Order of two Bloch levels at Γ in an orthorhombic lattice with space group Pnma

A particle in the infinite continuum has H = −∇² + V, with

V = −0.4 C₁ − 0.3 C₂ + 0.4 C₃
C₁ = cos x cos z
C₂ = sin y sin z
C₃ = sin 2x sin z

The coordinates are the phases bᵢ·r of the cell's reciprocal basis, so ∇² = ∂x² + 1.5∂y² + 2∂z², with energies in units of ħ²b₁²/2m. Reciprocal vectors G = (h, j, l) have integer entries, and |G|² = h² + 1.5j² + 2l².

At Bloch vector k = (0, 0, 0), sector A is even under (x, y, z) → (−x + π, y + π, z + π) and (x, −y + π, z), and odd under (x + π, y, −z + π). Sector B is even under (x, −y + π, z), and odd under (−x + π, y + π, z + π) and (x + π, y, −z + π). Bound their lowest levels, E_A and E_B, and Δ = E_B − E_A.

Bounds are rounded outwards (lower ones down, upper ones up). Percentages and bounds on Δ come from the printed numbers.

Term by term V ≥ −(0.4×1 + 0.3×1 + 0.4×1) = −1.1, and subdividing the cell proves V ≥ v = −0.759.

Sector A has symmetrized waves of kinetic energy 1, 2.5, 3, …, of which twelve are needed.

function | kinetic energy t | mean square
f₁ = sin x | 1 | 1/2
f₂ = cos x sin y | 2.5 | 1/4
f₃ = cos x sin z | 3 | 1/4
f₄ = sin x sin y sin z | 4.5 | 1/8
f₅ = sin 2x cos z | 6 | 1/4
f₆ = sin 2z | 8 | 1/2
f₇ = sin 3x | 9 | 1/2
f₈ = sin x cos 2z | 9 | 1/4
f₉ = cos x sin y cos 2z | 10.5 | 1/8
f₁₀ = cos 3x sin z | 11 | 1/4
f₁₁ = cos 2x sin 2z | 12 | 1/4
f₁₂ = sin 3x cos 2z | 17 | 1/4

C₁f₁ = (1/2) f₅
C₂f₁ = f₄
C₃f₁ = (1/2) f₃ − (1/2) f₁₀
Vf₁ = 0.2 f₃ − 0.3 f₄ − 0.2 f₅ − 0.2 f₁₀
C₁f₃ = (1/4) f₆ + (1/4) f₁₁
C₂f₃ = (1/2) f₂ − (1/2) f₉
C₃f₃ = (1/4) f₁ + (1/4) f₇ − (1/4) f₈ − (1/4) f₁₂
Vf₃ = 0.1 f₁ − 0.15 f₂ − 0.1 f₆ + 0.1 f₇ − 0.1 f₈ + 0.15 f₉ − 0.1 f₁₁ − 0.1 f₁₂

So f₁ has energy θ = 1, and squared couplings (after normalization) w₃ = 0.2²/2 = 0.02, w₄ = 0.3²/4 = 0.0225, w₅ = 0.2²/2 = 0.02 and w₁₀ = 0.2²/2 = 0.02. Orthogonal to f₁ and f₃, H ≥ t + v ≥ 2.5 − 0.759 = 1.741. So E = 0.9749 is a lower bound if the Schur complement of H − E on f₁ and f₃ is nonnegative. Each other function lowers that by at most the product of its couplings over t + v − E, which leaves 1/2 × [[a, b], [b, c]], with
a = 0.0251 − 0.0225/2.7661 − 0.02/4.2661 − 0.02/9.2661 ≥ 0.01011
c = 1.01255 − 0.01125/0.7661 − 0.01/6.2661 − 0.015/7.2661 − 0.005625/8.7661 − 0.005/10.2661 − 0.005/15.2661 ≥ 0.99274
b = 0.1
As a > 0 and ac ≥ b², E_A ≥ 0.9749. From above, f₁ + u f₃ has energy (1 + 0.2 u + 1.5 u²)/(1 + 0.5 u²), and u = −0.1 gives E_A ≤ 0.9901.

Sector B starts at t = 1, 2, 2.5, …, of which nine are needed.

function | t | mean square
g₁ = cos x | 1 | 1/2
g₂ = cos z | 2 | 1/2
g₃ = sin x sin z | 3 | 1/4
g₄ = cos x sin y sin z | 4.5 | 1/8
g₅ = cos 2x cos z | 6 | 1/4
g₆ = cos x cos 2z | 9 | 1/4
g₇ = sin y sin 2z | 9.5 | 1/4
g₈ = sin 3x sin z | 11 | 1/4
g₉ = sin 2x sin 2z | 12 | 1/4

C₁g₁ = (1/2) g₂ + (1/2) g₅
C₂g₁ = g₄
C₃g₁ = (1/2) g₃ + (1/2) g₈
Vg₁ = −0.2 g₂ + 0.2 g₃ − 0.3 g₄ − 0.2 g₅ + 0.2 g₈
C₁g₂ = (1/2) g₁ + (1/2) g₆
C₂g₂ = (1/2) g₇
C₃g₂ = (1/2) g₉
Vg₂ = −0.2 g₁ − 0.2 g₆ − 0.15 g₇ + 0.2 g₉

Here θ = 1, and w₂ = 0.2² = 0.04, w₃ = 0.2²/2 = 0.02, w₄ = 0.3²/4 = 0.0225, w₅ = 0.2²/2 = 0.02 and w₈ = 0.2²/2 = 0.02. Keeping g₁ and g₂, with E = 0.932 below 2.5 − 0.759:
a = 0.068 − 0.02/1.309 − 0.0225/2.809 − 0.02/4.309 − 0.02/9.309 ≥ 0.0379
c = 1.068 − 0.02/7.309 − 0.01125/7.809 − 0.02/10.309 ≥ 1.0618
b = −0.2
As a > 0 and ac ≥ b², E_B ≥ 0.932. From above, g₁ + u g₂ has energy (1 − 0.4 u + 2 u²)/(1 + u²), and u = 0.19 gives E_B ≤ 0.962.

So far −0.0581 ≤ Δ ≤ −0.0129, which already puts B lower. Now let P project on a sector's n functions of least kinetic energy, listed above or not. Ritz's upper bound ignores the rest. Schur's lower bound keeps the couplings to them, but lowers V to −0.759 among them. Aronszajn's lowers W = V + 0.759 ≥ 0 to WP(PWP)⁻¹PW, and also bounds the second level, which Temple's inequality needs.

sector | n | Ritz (upper) | Schur | Aronszajn | Temple | (upper − best lower)/splitting | time
A | 1 | 1.000 | 0.969 | 0.970 | 0.888 | 80% | 5 ms
A | 3 | 0.990 | 0.974 | 0.975 | 0.943 | 40% | 5 ms
A | 7 | 0.9796 | 0.9772 | 0.9773 | 0.9650 | 6.1% | 5 ms
A | 17 | 0.977469 | 0.977458 | 0.977458 | 0.977367 | 0.029% | 6 ms
A | 38 | 0.9774604 | 0.9774593 | 0.9774593 | 0.9774436 | 0.0029% | 9 ms
A | 84 | 0.97745938 | 0.97745937 | 0.97745937 | 0.97745937 | 2.7×10⁻⁵% | 20 ms
B | 1 | 1.00 | 0.86 | 0.88 | 0.67 | 319% | 5 ms
B | 3 | 0.962 | 0.931 | 0.933 | 0.885 | 77% | 4 ms
B | 7 | 0.9421 | 0.9396 | 0.9397 | 0.9221 | 6.4% | 5 ms
B | 16 | 0.93999 | 0.93985 | 0.93985 | 0.93870 | 0.37% | 5 ms
B | 36 | 0.9398612 | 0.9398600 | 0.9398600 | 0.9398390 | 0.0032% | 7 ms
B | 80 | 0.93986012 | 0.93986011 | 0.93986011 | 0.93986010 | 2.7×10⁻⁵% | 16 ms

Hence −0.03759927 ≤ Δ ≤ −0.03759925, and B is lower. Among all the levels at this k (uncertified), E_A is band 3 and E_B is band 2.

First-order perturbation theory gives Δ = 0, missing the splitting. Second order gives 1 − 0.02/2 − 0.0225/3.5 − 0.02/5 − 0.02/10 ≈ 0.977571 for A, which is provably too high, by about 0.30% of |Δ|. For B it gives 1 − 0.04/1 − 0.02/2 − 0.0225/3.5 − 0.02/5 − 0.02/10 ≈ 0.937571, which is provably too low, by about 6.1% of |Δ|.

Against E_A ≈ 0.977459, at n = 7 the Ritz value, 0.979540, is 0.002081 too high and the Schur bound, 0.977294, is 0.000165 too low. The omitted part of the state has mean kinetic energy 11 and mean potential −0.04 (uncertified), where the bound assumes −0.759. Giving every omitted function the least of their kinetic energies, 7.5, makes the Schur bound 0.975956, which multiplies its error by 9.1. Using the floor −1.1 instead makes the Schur bound 0.977207, which multiplies its error by 1.5.